Chiral Rabi model with a Stark term and a cross-Kerr term: which of two sectors lies lower

A doublet (σz = ±1, σ₊ = σ₋† = |↑⟩⟨↓|) couples to untruncated oscillators a and b. In units of a's quantum,
H = a†a + b†b + 0.5σz − 0.1σz a†a + 0.05a†a b†b + 0.4(aσ₊ + a†σ₋) + 0.4(b†σ₊ + bσ₋).
E₁ is the lowest energy among the states that H connects to |0,0,↓⟩ (no quanta in a, none in b), and E₂ the same for |0,0,↑⟩. Enclose E₂ − E₁.

Bounds are rounded outwards (lower ones down, upper ones up), and pivots are rounded down. Gaps come from the printed numbers.

First sector. aσ₊ annihilates |0,0,↓⟩, and b†σ₊ and a†σ₋ alternately generate |0,0,↓⟩, |0,1,↑⟩, |1,1,↓⟩, |1,2,↑⟩, |2,2,↓⟩, …. In this chain d(n) = ⟨n|H|n⟩ and β(n) = ⟨n−1|H|n⟩², counting sites from 0.
|j,j,↓⟩: d(2j) = j + j − 0.5 + 0.1j + 0.05j² = 0.05j² + 2.1j − 0.5, β(2j) = 0.16j.
|j,j+1,↑⟩: d(2j+1) = j + (j+1) + 0.5 − 0.1j + 0.05j(j+1) = 0.05j² + 1.95j + 1.5, β(2j+1) = 0.16(j+1).
Thus d = −0.5, 1.5, 1.65, 3.5, 3.9, 5.6, 6.25, 7.8, … and β = 0, 0.16, 0.16, 0.32, 0.32, 0.48, 0.48, 0.64, ….

Second sector. bσ₋ annihilates |0,0,↑⟩, and a†σ₋ and b†σ₊ alternately generate |0,0,↑⟩, |1,0,↓⟩, |1,1,↑⟩, |2,1,↓⟩, |2,2,↑⟩, ….
|j,j,↑⟩: d(2j) = j + j + 0.5 − 0.1j + 0.05j² = 0.05j² + 1.9j + 0.5, β(2j) = 0.16j.
|j+1,j,↓⟩: d(2j+1) = (j+1) + j − 0.5 + 0.1(j+1) + 0.05j(j+1) = 0.05j² + 2.15j + 0.6, β(2j+1) = 0.16(j+1).
Thus d = 0.5, 0.6, 2.45, 2.8, 4.5, 5.1, 6.65, 7.5, … and β = 0, 0.16, 0.16, 0.32, 0.32, 0.48, 0.48, 0.64, ….

In the first sector, ψ = (20, −4, 1) has Σψ² = 417 and Σdψ² = −200 + 24 + 1.65 = −174.35, and the links subtract 2(80√0.16 + 4√0.16) ≥ 67.2, so ⟨H⟩ ≤ (−174.35 − 67.2)/417 ≤ −0.579. For any weight q > 0, a link can lower the energy by at most qψ(n)² + (β/q)ψ(n−1)², by a completed square. So H ≥ diag R, with R(n) = d(n) − q(n) − β(n+1)/q(n+1) and q(0) = 0. In the second sector, q(2j) = 1.25j and q(2j+1) = 1.25(j+1) give
R(2j) = 0.05j² + 1.9j + 0.5 − 1.25j − 0.128 = 0.05j² + 0.65j + 0.372,
R(2j+1) = 0.05j² + 2.15j + 0.6 − 1.25(j+1) − 0.128 = 0.05j² + 0.9j − 0.778.
Beyond site 3, R(n) ≥ R(5) = 1.222 ≥ x = 0.112, so there the pivots of H − x, eliminated inwards by p(n) = d(n) − x − β(n+1)/p(n+1), are at least q(n). From q(4) = 2.5, rounding down:
p(3): 2.688 − 0.32/2.5 → 2.56
p(2): 2.338 − 0.32/2.56 → 2.213
p(1): 0.488 − 0.16/2.213 → 0.415
p(0): 0.388 − 0.16/0.415 → 0.002
All are positive, so E₂ ≥ 0.112 > −0.579 ≥ E₁.

Conversely, for E₂, ψ = (20, −19, 3, −1) has Σψ² = 771 and Σdψ² = 200 + 216.6 + 22.05 + 2.8 = 441.45, and the links subtract 2(380√0.16 + 57√0.16 + 3√0.32) ≥ 352.99, so ⟨H⟩ ≤ (441.45 − 352.99)/771 ≤ 0.115. For E₁, q(2j) = 1.6j and q(2j+1) = 1.6(j+1) give
R(2j) = 0.05j² + 2.1j − 0.5 − 1.6j − 0.1 = 0.05j² + 0.5j − 0.6,
R(2j+1) = 0.05j² + 1.95j + 1.5 − 1.6(j+1) − 0.1 = 0.05j² + 0.35j − 0.2.
Beyond site 3, R(n) ≥ R(4) = 0.6 ≥ x = −0.581, and from q(4) = 3.2:
p(3): 4.081 − 0.32/3.2 → 3.981
p(2): 2.231 − 0.32/3.981 → 2.15
p(1): 2.081 − 0.16/2.15 → 2.006
p(0): 0.081 − 0.16/2.006 → 0.001
Hence 0.691 ≤ E₂ − E₁ ≤ 0.115 + 0.581 = 0.696.

With more digits, and the two gaps' sum relative to the splitting of about 0.693:
last site kept | E₁ | E₂ | both gaps/splitting | decided | time
1 | [−0.5808, −0.5770] | [0.085, 0.147] | 0.095 | yes | 7 ms
2 | [−0.57982, −0.57968] | [0.1135, 0.1155] | 0.0031 | yes | 8 ms
3 | [−0.5797868, −0.5797840] | [0.113584, 0.113677] | 1.4e-4 | yes | 7 ms
4 | [−0.579785990, −0.579785946] | [0.1136233, 0.1136250] | 2.5e-6 | yes | 7 ms
So 0.6934092 ≤ E₂ − E₁ ≤ 0.6934110 from the last row, against 1 without the coupling. The last row's upper states have ⟨a†a⟩ ≈ 0.00135, ⟨b†b⟩ ≈ 0.0396 and ⟨σz⟩ ≈ −0.924, against ⟨a†a⟩ ≈ 0.492, ⟨b†b⟩ ≈ 0.0163 and ⟨σz⟩ ≈ 0.049 (uncertified).

With the couplings scaled by λ:
λ | E₂ − E₁
0.25 | [0.941, 0.942]
0.5 | [0.856, 0.857]
0.75 | [0.772, 0.773]
1 | [0.693, 0.694]
1.25 | [0.619, 0.620]
1.5 | [0.550, 0.551]
2 | [0.429, 0.430]